Raising a lower bound a few operators at a time: 7 electrons in 5 orbitals of NiH(CO)₃

NiH(CO)₃, square planar at the metal. Bond lengths in Å: C5–O6 1.15. We keep 7 electrons in 5 delocalized ROHF/6-31G orbitals of the doublet, named by their main parts, and freeze the other 64. Filled in the mean field: 1 = π(C5–O6) + [p(C3) + p(C5) + p(C7)], 2 = π(C5–O6) − p(O4), 3 = π(C5–O6) + p(O4) − [p(C3) + p(C5) + p(C7)]. Half filled: 4 = d(Ni). Empty: 5 = p(C3) − p(C5) + p(O6).

Let a_p and b_p remove an up and a down electron from orbital p, and E_pq = a_p†a_q + b_p†b_q. Then H = Σ h_pq E_pq + ½ Σ (pq|rs) (E_pq E_rs − δ_qr E_ps) is defined by these rounded integrals, with h_pq = h_qp and (pq|rs) = (qp|rs) = (rs|pq). Any others are set to zero. That can drop small repulsion integrals, apart from their mean field, which we add to h. With that and the rounding, this H is only a model of the active space. Energies are in millihartree.
h11 = −2190, h22 = −2226, h33 = −1702, h44 = −2221, h55 = −1798, h12 = 19, h13 = −31, h15 = 1, h23 = 21, h25 = 2, h35 = −23
(11|11) = 491, (11|22) = 263, (11|33) = 224, (11|44) = 207, (11|55) = 383, (22|22) = 502, (22|33) = 251, (22|44) = 202, (22|55) = 287, (33|33) = 258, (33|44) = 297, (33|55) = 252, (44|44) = 1012, (44|55) = 270, (55|55) = 396
(12|12) = 121, (13|13) = 35, (15|15) = 90, (23|23) = 44, (25|25) = 54, (34|34) = 7, (35|35) = 63
(11|12) = 123, (11|13) = 59, (11|15) = 61, (11|23) = 24, (11|25) = 33, (11|35) = 87, (22|12) = −115, (22|13) = 33, (22|15) = −9, (22|23) = −72, (22|25) = 47, (22|35) = −62, (33|12) = −15, (33|13) = −11, (33|15) = −6, (33|23) = 2, (33|25) = −11, (33|35) = −14, (44|12) = −2, (44|13) = −37, (44|15) = −25, (44|23) = 20, (44|25) = −37, (44|35) = −3, (55|12) = 49, (55|13) = 4, (55|15) = −17, (55|23) = 9, (55|25) = −17, (55|35) = 51
(12|13) = 18, (12|15) = 39, (12|23) = 46, (12|25) = −2, (12|35) = 76, (13|15) = 39, (13|23) = −6, (13|25) = 36, (13|35) = 9, (15|23) = 31, (15|25) = 22, (15|35) = 3, (23|25) = −28, (23|35) = 16, (25|35) = 3

E₀ is the lowest energy of this finite-basis H for N↑ = 4 up and N↓ = 3 down electrons. Write u_p = a_p†a_p and d_p = b_p†b_p for the occupations. ⟨H⟩ is linear in the moments, the expectation values of normal-ordered products, which make up the reduced density matrices (RDMs). As H is real, we can take the state to be real, so that a product and its adjoint have the same moment. Minimizing ⟨H⟩ over all values of the moments that meet a chosen set of necessary conditions is a semidefinite program, and gives a lower bound (the variational 2-RDM method, or bootstrap).

The N-representability conditions that we impose are:
- Sum rules: ⟨(N↑ − 4)X⟩ = ⟨(N↓ − 3)X⟩ = 0, where X is 1, a_p†a_q or b_p†b_q.
- Box bounds: a product of occupations has a moment between 0 and 1, and any other moment is within ±0.5.
- ⟨A†A⟩ ≥ 0 for each single operator A that is a product of one or two creators or annihilators.
- The square O†O has ⟨O†O⟩ ≥ 0 for every real combination O of the operators in a chosen basis, so that their moment matrix ⟨A†B⟩ is positive semidefinite. It has a block for each way of changing N↑ and N↓: a†a (with b†b and 1), a†b, b†a, aa, ba, bb, a†a†, a†b†, b†b†, a, b, a† and b†. Complete blocks give the P (pair), Q (hole pair) and G (particle–hole) conditions.

This H is small enough to diagonalize, so we do that first. To make a trial state, we take the main kets of the exact lowest state, and optimize and round their amplitudes. This trial state, which we don't normalize, gives an upper bound. In its kets, pq creates the singlet pair a_p†b_q† + a_q†b_p†, pp creates a_p†b_p†, and a lone p creates a_p†.
ψ = 200|11 22 33 4⟩ − 21|11 22 55 4⟩ − 15|22 33 55 4⟩ − 7|11 33 55 4⟩ + 5|12 33 55 4⟩ − 3|11 25 33 4⟩ − 3|15 22 33 4⟩
Its energy is U ≈ −9265.382, and its correlation energy, counted from its first ket, is 16.4. The orbitals hold 1.99, 2.00, 1.98, 1.00 and 0.04 electrons, each rounded separately. By the gap we mean U minus the lower bound, and by a gain or loss a rise or fall of the lower bound. We also solve with complete blocks beforehand, and use that bound and E₀ to judge our progress and decide when to stop.

We start from an empty basis, and add 40 operators by a quick search that, after each solve, takes the candidate with the highest estimated gain per operator. That gives this basis:
Block a†a: all but a1†a4, a2†a4, u3, a3†a4, a4†a1, a4†a2, a4†a3, a4†a5, a5†a4, b1†b4, b2†b4, d3, b3†b4, b4†b1, b4†b2, b4†b3, b4†b5 and b5†b4
Block a†b†: a1†b1†, a2†b2†, a3†b3†, a3†b4†, a4†b3†, a4†b4†, a5†b5†
The bound is then −9271.38.

At each step we look for single operators or small groups that would rule out the current minimizer, and shortlist them, mainly by cheap estimates that use ψ. We try each candidate by solving again, and keep the one that raises the bound most per operator. Those that we show or work through are picked afterwards: the winner, and a sample that favours large gains and violations. Choices are made before rounding, and ties or very near ties are broken arbitrarily. Gains, losses and computed bounds follow from the rounded gaps, so a very small gain or loss shows as zero. Moments, matrix entries, weights and other diagnostics are each rounded from unrounded values, so they can disagree in the last digits, or show as zero when small. Numbers are computed in floating point unless they are called proved. Proved bounds are rounded outwards, and the windows between them come from the printed numbers, as do percentages. By the minimizer we mean the optimal moments, taken near their analytic centre if they aren't unique.

The dual solution is a certificate: it writes ⟨H⟩ as the bound plus nonnegative terms, such as weighted squares. A term's slack is its value in ψ, so the slacks add up to the gap and show where the bound, or ψ, falls short. In a tight certificate, an operator's square can therefore have a large weight only if the operator nearly annihilates ψ. A certificate's split into squares isn't unique, so squares that we quote in different places can come from different splits. If a square averages to −v at the minimizer, forcing it up to zero should raise the bound by about kv²/2, where k is its stiffness. A new operator often gains more than that, since it allows other squares too. One extra solve gives the stiffness of every square: 1/k = gᵀ(∇²Φ)⁻¹g, where g is the gradient of that average with respect to the independent moments, and Φ = −μ Σ log det is the interior-point solver's barrier, summed over the blocks and scalar inequalities, at the central path's point with μ = gap/200.

Step 1. The gap is 6.00. We try 23 candidates, and show 9.
Slack in each block or other part of the certificate, leaving out any that rounds to zero: a†a 5.4, a†b† 0.6.
Terms with most slack, taking at most one from each block: the square of b3†b5 + 0.99 a3†a5 + 0.96 d1 − 1.26 + … with weight 69 has 3.4.
The off-diagonal moments that lower the minimizer's energy most, relative to ψ, are ⟨a3†b3†b5a5⟩ = −0.127 (−0.103 in ψ; coefficient 126 in ⟨H⟩, counting every term with this moment), ⟨a1†b1†b5a5⟩ = −0.090 (−0.074 in ψ; coefficient 180 in ⟨H⟩), ⟨a2†b2†b5a5⟩ = −0.057 (−0.034 in ψ; coefficient 108 in ⟨H⟩) and ⟨d2a3†a5⟩ = 0.011 (0.000 in ψ; coefficient −124 in ⟨H⟩).
add | lowest eigenvector of the enlarged matrix | eigenvalue −v | eigenvector's square in ψ | k | kv²/2 | gain
a1†a5†, a2†a5† | 0.7 a1†a5† + 0.7 a2†a5† | −0.0044 | 0 | 20000 | 0.19 | 0.47
a1†b2† | 0.7 a1†b2† + 0.5 a3†b3† + 0.4 a1†b1† − 0.2 a2†b2† + … | −0.0080 | 0.00082 | 2600 | 0.08 | 0.74
a1†b2†, a2†b1† | 0.6 a1†b2† + 0.5 a2†b1† + 0.4 a3†b3† + 0.4 a1†b1† + … | −0.014 | 0.0009 | 2600 | 0.25 | 1.99
a1†b2†, a2†b1†, a3†b5† | 0.6 a1†b2† + 0.5 a2†b1† + 0.4 a1†b1† + 0.4 a3†b3† + … | −0.015 | 0.0009 | 2700 | 0.30 | 2.52
a2†b1† | 0.7 a2†b1† + 0.5 a3†b3† + 0.5 a1†b1† − 0.2 a2†b2† + … | −0.0076 | 0.00075 | 2600 | 0.08 | 0.81
a3†b2† | 0.7 a3†b2† − 0.6 a2†b2† + 0.3 a1†b1† + 0.1 a3†b3† + … | −0.0040 | 0.00001 | 19000 | 0.15 | 0.33
a5†b2† | 0.7 a2†b2† − 0.4 a3†b3† + 0.4 a5†b2† + 0.3 a1†b1† + … | −0.00053 | 0.000089 | 580 | <0.01 | 0.04
a5†b3† | 0.6 a3†b3† − 0.5 a5†b3† − 0.4 a1†b1† + 0.4 a2†b2† + … | −0.0038 | 0.00016 | 5000 | 0.04 | 0.23
b1†b5†, b2†b5† | 0.7 b1†b5† + 0.7 b2†b5† | −0.0039 | 0 | 19000 | 0.14 | 0.35
We keep a1†b2† and a2†b1†. Since a1†b2† puts an electron into the nearly full π(C5–O6) − p(O4), it nearly annihilates ψ, and its square averages to only 0.0006 there. The new certificate has a1†b2† in the square of a1†b1† + 0.84 a2†b1† + 0.82 a1†b2† − 0.63 a2†b2† + …, with weight 142, and its cross terms with a1†b2† supply −148 of the coefficient −230 of ⟨d2a1†a2⟩ in ⟨H⟩.

Step 2. The gap is 4.01. We try 22 candidates, and show 8.
(a) The minimizer has ⟨d5⟩ = 0.040 (0.019 in ψ). For A = a1†b5† and B = a1†b1†,
⟨A†A⟩ = 1 − ⟨u1⟩ − ⟨d5⟩ + ⟨u1d5⟩ = 0.00194
⟨A†B⟩ = −⟨b1†b5⟩ + ⟨u1b1†b5⟩ = −0.00422, ⟨B†B⟩ = 1 − ⟨u1⟩ − ⟨d1⟩ + ⟨u1d1⟩ = 0.0073
So O = A + 0.5B has ⟨O†O⟩ = −0.00046, against 0.00050 in ψ.
Adding a1†b5† would give the enlarged matrix the lowest eigenvalue −0.0030, whose eigenvector's square has stiffness 2400, which suggests a gain of 0.01. It gains 0.39.
(b) The minimizer has ⟨d3a3†a5⟩ = 0.021 (0.000 in ψ; coefficient −28 in ⟨H⟩) and ⟨u3d3⟩ = 0.961 (0.989 in ψ). For A = a1†b1†, B = a3†b3† and C = a5†b3†,
⟨A†A⟩ = 1 − ⟨u1⟩ − ⟨d1⟩ + ⟨u1d1⟩ = 0.007
⟨A†B⟩ = ⟨a1†b1†b3a3⟩ = 0.0106, ⟨B†B⟩ = 1 − ⟨u3⟩ − ⟨d3⟩ + ⟨u3d3⟩ = 0.016
⟨A†C⟩ = ⟨a1†b1†b3a5⟩ = −0.0035, ⟨B†C⟩ = −⟨a3†a5⟩ + ⟨d3a3†a5⟩ = 0.0098, ⟨C†C⟩ = 1 − ⟨u5⟩ − ⟨d3⟩ + ⟨u5d3⟩ = 0.013
So O = A − 0.9B + 0.7C has ⟨O†O⟩ = −0.010, against 0.0004 in ψ.
Adding a5†b3† would give eigenvalue −0.0064 and stiffness 6500, so we expect 0.13. It gains 0.61.
(c) The minimizer has ⟨u3d5⟩ = 0.029 (0.008 in ψ) and ⟨u3b3†b5⟩ = 0.018 (0.000 in ψ; coefficient −28 in ⟨H⟩). For A = a3†b5, B = a3†b3 and C = a5†b3,
⟨A†A⟩ = ⟨d5⟩ − ⟨u3d5⟩ = 0.0110
⟨A†B⟩ = ⟨b3†b5⟩ − ⟨u3b3†b5⟩ = −0.008, ⟨B†B⟩ = ⟨d3⟩ − ⟨u3d3⟩ = 0.009
⟨A†C⟩ = −⟨a3†b3†b5a5⟩ = 0.122, ⟨B†C⟩ = −⟨d3a3†a5⟩ = −0.02, ⟨C†C⟩ = ⟨d3⟩ − ⟨u5d3⟩ = 0.94
So O = A + 0.4B − 0.1C has ⟨O†O⟩ = −0.0074, against 0.00003 in ψ.
Adding a3†b3, a3†b5 and a5†b3 would give eigenvalue −0.0068 and stiffness 6300, so we expect 0.15. They gain 0.18.
Gains from other candidates: a3†b5 and a5†b3 → 0.05; a3†b1† → 0.17; a3†b1†, a3†b5† and a5†b3† → 1.14; a3†b5† → 0.53; a5†b1† → 0.32.
We keep a5†b3†. Since a5†b3† puts an electron into the nearly full orbital 3, it nearly annihilates ψ, and its square averages to about 0 there. The new certificate has a5†b3† in the square of a1†b1† + 0.89 a2†b1† + 0.8 a1†b2† + 0.35 a5†b3† + …, with weight 108, and its cross terms with a5†b3† supply 76 of the coefficient 78 of ⟨a1†b1†b3a5⟩ in ⟨H⟩.

Step 3. The gap is 3.40. We try 21 candidates, and show 9.
Terms with most slack: the square of b3†b5 + 0.98 a3†a5 + 0.78 u1 + 0.61 a1†a2 + … with weight 91 has 2.2.
Off the diagonal, the energy is lowered most by ⟨a2†b2†b5a5⟩ = −0.052 (−0.034 in ψ; coefficient 108 in ⟨H⟩), ⟨d2a3†a5⟩ = 0.014 (0.000 in ψ; coefficient −124 in ⟨H⟩) and ⟨a1†b1†b5a5⟩ = −0.083 (−0.074 in ψ; coefficient 180 in ⟨H⟩).
The minimizer has ⟨u3d1⟩ = 0.966 (0.983 in ψ) and ⟨d5⟩ = 0.035 (0.019 in ψ). For A = a3†b1†, B = a1†b5† and C = a1†b1†,
⟨A†A⟩ = 1 − ⟨u3⟩ − ⟨d1⟩ + ⟨u3d1⟩ = 0
⟨A†B⟩ = ⟨a1†b5†b1a3⟩ = −0.0031, ⟨B†B⟩ = 1 − ⟨u1⟩ − ⟨d5⟩ + ⟨u1d5⟩ = 0.001
⟨A†C⟩ = −⟨a1†a3⟩ + ⟨d1a1†a3⟩ = −0.003, ⟨B†C⟩ = −⟨b1†b5⟩ + ⟨u1b1†b5⟩ = −0.004, ⟨C†C⟩ = 1 − ⟨u1⟩ − ⟨d1⟩ + ⟨u1d1⟩ = 0.007
So O = A + 0.9B + 0.6C has ⟨O†O⟩ = −0.010, against 0.0010 in ψ.
Adding a1†b5† and a3†b1† would give eigenvalue −0.0062 and stiffness 8000, so we expect 0.15. They gain 0.62, and separately they gain 0.42 and 0.15.
Other candidates:
add | eigenvector | −v | in ψ | k | kv²/2 | gain
a1†a3†, a1†a5† | 0.7 a1†a3† + 0.7 a1†a5† | −0.0027 | 0 | 53000 | 0.19 | 0.30
a1†b3† | 0.7 a1†b3† − 0.5 a3†b3† + 0.3 a1†b1† + 0.3 a2†b1† + … | −0.0029 | 0.00001 | 7200 | 0.03 | 0.08
a1†b3†, a3†b1†, a5†b1† | 0.6 a3†b1† + 0.5 a1†b3† + 0.4 a5†b1† + 0.3 a1†b1† + … | −0.0090 | 0.00001 | 10000 | 0.41 | 1.08
a1†b5† | 0.7 a1†b5† + 0.6 a1†b1† + 0.3 a1†b2† + 0.3 a2†b1† + … | −0.0029 | <0.00001 | 2000 | 0.01 | 0.42
a2†b3† | 0.7 a2†b3† + 0.5 a1†b1† − 0.3 a2†b2† + 0.3 a2†b1† + … | −0.0040 | 0.00004 | 10000 | 0.08 | 0.28
a3†b1† | 0.7 a3†b1† + 0.6 a1†b1† + 0.3 a1†b2† + 0.1 a5†b3† + … | −0.0034 | 0.00011 | 18000 | 0.10 | 0.15
a3†b2† | 0.7 a3†b2† + 0.4 a1†b1† + 0.3 a1†b2† − 0.3 a2†b2† + … | −0.0041 | 0.00005 | 9500 | 0.08 | 0.18
a5†b2† | 0.7 a5†b2† + 0.6 a2†b2† + 0.4 a1†b1† + 0.2 a5†b3† + … | −0.0014 | 0.00019 | 350 | <0.01 | 0.11
We keep a1†b5†. The new certificate has a1†b5† in the square of a1†b1† + 0.55 a2†b1† + 0.49 a1†b2† + 0.42 a1†b5† + …, with weight 244.

Step 4. The gap is 2.982. We try 19 candidates, and show 9.
Slack by part: a†a 2.68, a†b† 0.30.
The minimizer has ⟨d5⟩ = 0.032 (0.019 in ψ). For A = a2†b5†, B = a1†b5† and C = a2†b2†,
⟨A†A⟩ = 1 − ⟨u2⟩ − ⟨d5⟩ + ⟨u2d5⟩ = 0.0007
⟨A†B⟩ = −⟨a1†a2⟩ + ⟨d5a1†a2⟩ = −0.0028, ⟨B†B⟩ = 1 − ⟨u1⟩ − ⟨d5⟩ + ⟨u1d5⟩ = 0.001
⟨A†C⟩ = −⟨b2†b5⟩ + ⟨u2b2†b5⟩ = −0.0024, ⟨B†C⟩ = ⟨a1†b5†b2a2⟩ = −0.0010, ⟨C†C⟩ = 1 − ⟨u2⟩ − ⟨d2⟩ + ⟨u2d2⟩ = 0.003
So O = A + 0.8B + 0.6C has ⟨O†O⟩ = −0.0059, against 0.00004 in ψ.
Adding a2†b5† would give eigenvalue −0.0034 and stiffness 1800, so we expect 0.010. It gains 0.353.
Other candidates:
add | eigenvector | −v | in ψ | k | kv²/2 | gain
a1†a3†, a1†a5†, a2†a5† | 0.6 a1†a5† + 0.6 a1†a3† + 0.5 a2†a5† | −0.0029 | 0 | 50000 | 0.21 | 0.321
a1†b3†, a2†b3† | 0.7 a1†b3† − 0.6 a2†b3† − 0.3 a3†b3† + 0.3 a2†b2† + … | −0.0065 | <0.00001 | 9400 | 0.20 | 0.845
a1†b3†, a2†b3†, a3†b1† | 0.6 a1†b3† − 0.4 a2†b3† + 0.4 a3†b1† − 0.2 a3†b3† + … | −0.0083 | 0.00002 | 9400 | 0.32 | 1.269
a1†b3†, a3†b1† | 0.6 a1†b3† + 0.6 a3†b1† + 0.3 a1†b1† + 0.3 a1†b5† + … | −0.0068 | 0.00006 | 8700 | 0.20 | 0.544
a1†b3†, a3†b1†, a5†b1† | 0.5 a1†b3† + 0.5 a3†b1† + 0.4 a5†b1† + 0.3 a1†b1† + … | −0.0088 | 0.00002 | 9500 | 0.37 | 0.955
a3†b2† | 0.7 a3†b2† + 0.4 a1†b1† + 0.3 a1†b5† − 0.3 a2†b2† + … | −0.0039 | 0.00004 | 11000 | 0.084 | 0.194
a3†b5† | 0.6 a1†b2† − 0.5 a3†b3† + 0.4 a3†b5† + 0.4 a1†b1† + … | −0.0037 | <0.00001 | 5200 | 0.036 | 0.324
a5†b1† | 0.8 a5†b1† + 0.4 a1†b1† + 0.4 a1†b5† + 0.3 a2†b1† + … | −0.0020 | 0.00001 | 490 | 0.001 | 0.142
We keep a1†b3†, a2†b3† and a3†b1†.

Step 5. The gap is 1.713. We try 15 candidates, and show 6.
Terms with most slack: the square of a3†a5 + 0.82 b3†b5 + 0.63 b2†b1 − 0.55 d2 + … with weight 112 has 1.00.
The minimizer has ⟨u3d5⟩ = 0.019 (0.008 in ψ). For A = a3†b5 and B = a5†b3,
⟨A†A⟩ = ⟨d5⟩ − ⟨u3d5⟩ = 0.0065
⟨A†B⟩ = −⟨a3†b3†b5a5⟩ = 0.112, ⟨B†B⟩ = ⟨d3⟩ − ⟨u5d3⟩ = 0.96
So O = A − 0.1B has ⟨O†O⟩ = −0.0063, against 0.00003 in ψ.
Adding a3†b5 and a5†b3 would give eigenvalue −0.0064 and stiffness 8300, so we expect 0.17. They gain 0.252.
Other candidates:
add | eigenvector | −v | in ψ | k | kv²/2 | gain
a1†a3†, a1†a5† | 0.7 a1†a3† + 0.7 a1†a5† | −0.0011 | 0 | 99000 | 0.060 | 0.091
a1†a3†, a1†a5†, a2†a5† | 0.7 a1†a3† + 0.6 a1†a5† + 0.4 a2†a5† | −0.0014 | 0 | 95000 | 0.093 | 0.132
a3†b2† | 0.7 a3†b2† − 0.5 a3†b1† + 0.3 a5†b3† + 0.3 a1†b1† + … | −0.0058 | 0.00004 | 14000 | 0.24 | 0.667
a3†b5† | 0.5 a1†b2† + 0.5 a1†b1† + 0.4 a3†b5† + 0.4 a2†b1† + … | −0.0023 | <0.00001 | 4600 | 0.012 | 0.280
a5†b2† | 0.7 a5†b2† + 0.5 a3†b1† + 0.3 a3†b3† + 0.2 a2†b2† + … | −0.0023 | 0.00002 | 760 | 0.002 | 0.206
We keep a3†b2†.

Step 6. The gap is 1.046. We try 13 candidates, and show 7.
Slack by part: single operators 0.06, a†a 0.93, a†b† 0.06.
Terms with most slack: the square of a3†a5 + 0.97 b3†b5 − 0.51 d2 + 0.61 + … with weight 103 has 0.63.
(a) The minimizer has ⟨u3d5⟩ = 0.017 (0.008 in ψ). For A = a3†b5 and B = a5†b3,
⟨A†A⟩ = ⟨d5⟩ − ⟨u3d5⟩ = 0.0072
⟨A†B⟩ = −⟨a3†b3†b5a5⟩ = 0.111, ⟨B†B⟩ = ⟨d3⟩ − ⟨u5d3⟩ = 0.97
So O = A − 0.1B has ⟨O†O⟩ = −0.0053, against 0.00003 in ψ.
Adding a3†b5 and a5†b3 would give eigenvalue −0.0054 and stiffness 7600, so we expect 0.11. They gain 0.156.
(b) The minimizer has ⟨a3†a5⟩ = 0.012 (0.000 in ψ; coefficient −46 in ⟨H⟩) and ⟨u5⟩ = 0.028 (0.019 in ψ). For A = a5†b1† and B = a3†b1†,
⟨A†A⟩ = 1 − ⟨u5⟩ − ⟨d1⟩ + ⟨u5d1⟩ = 0
⟨A†B⟩ = −⟨a3†a5⟩ + ⟨d1a3†a5⟩ = −0.0022, ⟨B†B⟩ = 1 − ⟨u3⟩ − ⟨d1⟩ + ⟨u3d1⟩ = 0.0013
So O = A + 0.7B has ⟨O†O⟩ = −0.0024, against 0.00022 in ψ.
Adding a5†b1† would give eigenvalue −0.0027 and stiffness 250, so we expect 0.001. It gains 0.370.
Gains from other candidates: a3†b3, a3†b5 and a5†b3 → 0.203; a1†a2†, a1†a3† and a1†a5† → 0.102; a1†a3† and a1†a5† → 0.047; a3†b5† → 0.298; a5†b2† → 0.286.
We keep a5†b1†.

Step 7. The gap is 0.676. We try 14 candidates, and show 6.
(a) The minimizer has ⟨u1a2†a3⟩ = −0.0011 (0.0000 in ψ; coefficient 12 in ⟨H⟩). For A = a1†a2† and B = a1†a3†,
⟨A†A⟩ = 1 − ⟨u1⟩ − ⟨u2⟩ + ⟨u1u2⟩ = 0
⟨A†B⟩ = −⟨a2†a3⟩ + ⟨u1a2†a3⟩ = −0.00046, ⟨B†B⟩ = 1 − ⟨u1⟩ − ⟨u3⟩ + ⟨u1u3⟩ = 0
So O = A + B has ⟨O†O⟩ = −0.00092, against 0 in ψ.
Adding a1†a2† and a1†a3† would give eigenvalue −0.00046 and stiffness 150000, so we expect 0.016. They gain 0.023.
(b) The minimizer has ⟨u3d5⟩ = 0.016 (0.008 in ψ). For A = a3†b5 and B = a5†b3,
⟨A†A⟩ = ⟨d5⟩ − ⟨u3d5⟩ = 0.0076
⟨A†B⟩ = −⟨a3†b3†b5a5⟩ = 0.110, ⟨B†B⟩ = ⟨d3⟩ − ⟨u5d3⟩ = 0.97
So O = A − 0.1B has ⟨O†O⟩ = −0.0047, against 0.00003 in ψ.
Adding a3†b5 and a5†b3 would give eigenvalue −0.0047 and stiffness 7700, so we expect 0.085. They gain 0.132.
(c) The minimizer has ⟨d2a3†a5⟩ = 0.014 (0.000 in ψ; coefficient −124 in ⟨H⟩). For A = a5†b2†, B = a3†b1† and C = a3†b2†,
⟨A†A⟩ = 1 − ⟨u5⟩ − ⟨d2⟩ + ⟨u5d2⟩ = 0
⟨A†B⟩ = ⟨a3†b1†b2a5⟩ = −0.0011, ⟨B†B⟩ = 1 − ⟨u3⟩ − ⟨d1⟩ + ⟨u3d1⟩ = 0.0005
⟨A†C⟩ = −⟨a3†a5⟩ + ⟨d2a3†a5⟩ = 0.0012, ⟨B†C⟩ = −⟨b1†b2⟩ + ⟨u3b1†b2⟩ = 0.0005, ⟨C†C⟩ = 1 − ⟨u3⟩ − ⟨d2⟩ + ⟨u3d2⟩ = 0.0005
So O = A + 0.7B − 0.7C has ⟨O†O⟩ = −0.0032, against 0.00022 in ψ.
Adding a5†b2† would give eigenvalue −0.0021 and stiffness 330, so we expect 0.001. It gains 0.218.
Gains from other candidates: a3†b3, a3†b5 and a5†b3 → 0.193; a2†b5† → 0.175; a3†b5† → 0.180.
We keep a5†b2†.

With 10 operators added, the bound is −9265.840 and the gap is 0.458. We stop here, because little is left to gain in this way.

To judge what completing one block would gain, we can add up kv²/2 over the negative eigenvectors that it would have at the last minimizer:
block | lowest eigenvalue | Σ kv²/2 | gain
a†a | −0.00027 | <0.001 | 0.005
a†b | −0.0070 | 0.001 | 0.266
b†a | −0.00040 | 0.006 | 0.016
aa | 0.0078 | 0 | 0.000
ba | −0.0059 | 0.003 | 0.188
bb | −0.00026 | 0.003 | 0.005
a†a† | −0.00027 | 0.014 | 0.026
a†b† | −0.00091 | <0.001 | 0.150
b†b† | −0.00027 | 0.007 | 0.031
Completing every block, which gives all of P, Q and G, would leave a gap of 0.192. Adding the T1 and T2 conditions as well, ⟨O†O + OO†⟩ ≥ 0 for every cubic O, would leave 0.192.

To see which of the first 6 choices still matter, we take each out of the final basis in turn:
operators | gain when added | loss if removed now
a1†b2†, a2†b1† | 1.99 | 2.84
a5†b3† | 0.61 | 0.456
a1†b5† | 0.42 | 0.138
a1†b3†, a2†b3†, a3†b1† | 1.269 | 1.629
a3†b2† | 0.667 | 0.447
a5†b1† | 0.370 | 0.302

The sum-of-squares certificate for the conditions that we chose, rounded to rational numbers and verified in exact arithmetic, proves E₀ ≥ −9265.840. These are some of its main squares:
weight | operator | slack
595 | a2†b2† + 0.35 a1†b1† − 0.32 a1†b2† − 0.28 a2†b3† + … | 0.002
478 | a1†b1† + 0.51 a1†b2† + 0.48 a2†b1† + 0.2 a2†b3† + … | 0.0002
211 | a1†a5 + 0.15 b1†b5 − 0.15 u4 + 0.19 + … | 0.009
174 | b3†b5 + 0.47 u1 + 0.42 a2†a1 + 0.4 a1†a2 + … | 0.260
157 | a3†b3† − 0.23 a5†b3† − 0.21 a1†b5† − 0.14 a1†b3† + … | 0.002
120 | a3†a5 − 0.36 a2†a3 + 0.28 d5 + 0.26 a1†a3 + … | 0.068
The operator a1†b1† − 2 a1†b2† puts an electron into the combination of orbitals φ1 − 2φ2 (where φ_p is orbital p), which already holds 1.00 down electrons. So its square averages to only 0.00061 in ψ, against 0.0055 for a1†b1† alone.

With the trial state, we have proved −9265.840 ≤ E₀ ≤ −9265.382, a window of 0.458, or 2.8% of ψ's correlation energy. Our earlier diagonalization gave E₀ ≈ −9265.575, so the lower bound is off by 0.265 and the upper by 0.193.